Temple and Lehmann bounds for a Martin-type power law for bottomonium in the s wave

In the continuum in three dimensions, H = −0.2∇² + V(r), in GeV and GeV⁻¹, for two quarks of mass 5, with V(r) = 7r^(1/10) − 8. Bound the lowest level E with ℓ = 0, using N-term polynomials in r times r e^(−1.25r) or in r² times r e^(−0.6r²) as reduced radial functions. Errors are relative to the kinetic energy.

Bounds are rounded outwards (lower ones down, upper ones up), and Temple's parameter ρ is rounded down. Errors and the gap come from the printed numbers.

Temple's bound, E ≥ ⟨H⟩ − σ²/(ρ − ⟨H⟩) with σ² = ⟨H²⟩ − ⟨H⟩², follows from (H − E)(H − ρ) ≥ 0. It needs a ρ above ⟨H⟩ and no higher than the rest of this sector's spectrum. Interval arithmetic shows V ≥ −0.0126 − 0.009168678/sinh²(0.57r) − 1.518556608 sech²(0.57r). That Pöschl–Teller potential, a constant plus 0.2[α²s(s − 1)/sinh²(αr) − α²b(b + 1) sech²(αr)] with α = 0.57, s = 0.83 and b = 4.36, adds 0.2[−α²(b − s − 2n)²] to that constant for n nodes. It therefore has its second level at −0.0126 + 0.2[−(0.57·1.53)²] ≈ −0.1647, so take ρ = −0.17. For reference, node counting gives −0.69713029 < E < −0.69713028, with a kinetic energy near 0.348. The tables give the N-term Ritz upper bound, that state's variance and Temple bound, and Lehmann's lower bound. Brackets give errors from the middle of the node count's interval.

For u = r e^(−1.25r), Hu/u = 0.5/r − 8.3125 + 7r^(1/10). ⟨1/r⟩ = 5/4 = 1.25 and ⟨r^(1/10)⟩ ≈ 1.0026022, so ⟨H⟩ ≈ −0.669285. The square is 0.25/r² − 8.3125/r + 7/r^(9/10) + 69.09765625 − 116.375r^(1/10) + 49r^(1/5), so ⟨H²⟩ ≈ 0.781250 − 10.390625 + 8.355018 + 69.097656 − 116.677832 + 49.442966 ≈ 0.60843 and σ² ≈ 0.16049. Temple subtracts 0.16049/0.49928 ≈ 0.3214.
With u normalized and ru added, the matrices of 1, H and H² are S ≈ [[1, 1.2], [1.2, 1.92]], H ≈ [[−0.669285, −0.772413], [−0.772413, −0.887757]] and G ≈ [[0.608433, 0.396488], [0.396488, 0.704216]]. From the unrounded entries, Ritz's equation is λ² + 0.664568λ − 0.00512400 ≈ 0. Lehmann's bound, the best Temple bound in the span, is the root below ρ of det(G − ρH − λ(H − ρS)), here λ² − 5.89660λ − 4.74988 ≈ 0.
N | Ritz | its σ² | its Temple bound | Lehmann
1 | −0.669 (8.1%) | 0.1605 | −0.991 (84%) | −0.991 (84%)
2 | −0.672 (7.2%) | 0.2224 | −1.116 (120%) | −0.719 (6.3%)
3 | −0.6883 (2.5%) | 0.0598 | −0.804 (31%) | −0.7044 (2.1%)
4 | −0.69607 (0.30%) | 0.00477 | −0.7052 (2.3%) | −0.6988 (0.48%)
6 | −0.697098 (0.0093%) | 0.000438 | −0.69793 (0.23%) | −0.69729 (0.046%)
8 | −0.6971274 (0.00083%) | 0.0000335 | −0.697191 (0.017%) | −0.697184 (0.015%)
At N = 8 (70 ms), the Ritz state's innermost 1% of probability carries 77% of σ², and its outermost 1% carries 9%. The node count's ρ = −0.113 would take Lehmann's bound to −0.697171 (0.012%).

For u = r e^(−0.6r²), Hu/u = −7.28 + 7r^(1/10) − 0.288r². ⟨r^(1/10)⟩ ≈ 0.99387883 and ⟨r²⟩ = 5/4 = 1.25, so ⟨H⟩ ≈ −0.6828482. The square is 52.9984 − 101.92r^(1/10) + 49r^(1/5) + 4.19328r² − 4.032r^(21/10) + 0.082944r⁴, so ⟨H²⟩ ≈ 52.998400 − 101.296130 + 48.510420 + 5.241600 − 5.176121 + 0.216000 ≈ 0.494169 and σ² ≈ 0.027887. Temple subtracts 0.027887/0.51285 ≈ 0.05438.
Adding r²u gives S ≈ [[1, 1.25], [1.25, 2.60417]], H ≈ [[−0.682848, −0.863679], [−0.863679, −1.0499]] and G ≈ [[0.494169, 0.628754], [0.628754, 0.891157]]. From the unrounded entries, Ritz's equation is λ² + 0.642196λ − 0.0278575 ≈ 0. Lehmann's is λ² + 0.289251λ − 0.330227 ≈ 0.
N | Ritz | its σ² | its Temple bound | Lehmann
1 | −0.6828 (4.1%) | 0.0279 | −0.738 (12%) | −0.738 (12%)
2 | −0.6829 (4.1%) | 0.0279 | −0.738 (12%) | −0.738 (12%)
3 | −0.6947 (0.70%) | 0.0111 | −0.716 (5.4%) | −0.714 (4.8%)
4 | −0.6950 (0.61%) | 0.00983 | −0.714 (4.8%) | −0.713 (4.6%)
6 | −0.69647 (0.19%) | 0.00524 | −0.7065 (2.7%) | −0.7056 (2.4%)
8 | −0.69683 (0.086%) | 0.00335 | −0.7032 (1.7%) | −0.7028 (1.6%)
At N = 8 (80 ms), the Ritz state's innermost 1% of probability carries 54% of σ², and its outermost 1% carries 4%.

With ρ = −0.17, the tables give at best −0.697184 ≤ E ≤ −0.6971274, a gap of 0.016%.